Diamagnetism and the Landau bound combined

A particle in the plane has H = Π² + V, where Π = p − A and ħ = 2m = 1. The field curl A is B = 9r/2 + 4, and V = r/2. Enclose its lowest energy E₀ over all angular momenta.

Bounds are rounded outwards (lower ones down, upper ones up). Gaps and percentages come from the rounded numbers as printed.

As [Π₁, Π₂] = iB, Π² − B is a square. By the diamagnetic inequality also Π² ≥ div W − W² for any radial field W, with div W = W′ + W/r. Mixing them in shares θ and 1 − θ gives H ≥ U = V + θB + (1 − θ)(div W − W²).

θ = 1 has U = 5r + 4, and so E₀ ≥ 4.

θ = 0 with W = 1 has
  U = r/2 + (1/r − 1) = r/2 − 1 + 1/r
  r(U − 2/5) = r²/2 − 7r/5 + 1 = (1/2)(r − 7/5)² + 1/50 ≥ 0
so E₀ ≥ 2/5 = 0.4.

θ = 9/10 with W = 2 has
  U = r/2 + (9/10)(9r/2 + 4) + (1/10)(2/r − 4) = 91r/20 + 16/5 + 1/(5r)
  r(U − 51/10) = 91r²/20 − 19r/10 + 1/5 = (91/20)(r − 19/91)² + 3/1820 ≥ 0
so E₀ ≥ 51/10 = 5.1.

Upper bound. Take A azimuthal, of size 3r²/2 + 2r. Radial states see the potential 9r⁴/4 + 6r³ + 4r² + r/2. The state ψ = e^(−a²r²/2) has ⟨rⁿ⁺²⟩/⟨rⁿ⟩ = (n + 2)/(2a²) and ⟨r⟩ = √π/(2a), and kinetic energy a². So ⟨H⟩ = a² + 9/(2a⁴) + 9√π/(2a³) + 4/a² + √π/(4a), which has a minimum near a = 1.91, and a = 15/8 gives E₀ ≤ 225/64 + 2048/5625 + 256√π/375 + 256/225 + 2√π/15 < 6.464.

So 5.100 ≤ E₀ ≤ 6.464, a gap of 22% of ⟨Π²⟩ (6.21). Numerically (uncertified) E₀ ≈ 6.4428. On the same scale the lower bounds 4.000, 0.400 and 5.100 miss it by 39%, 97% and 22%, and the upper by 0.34%.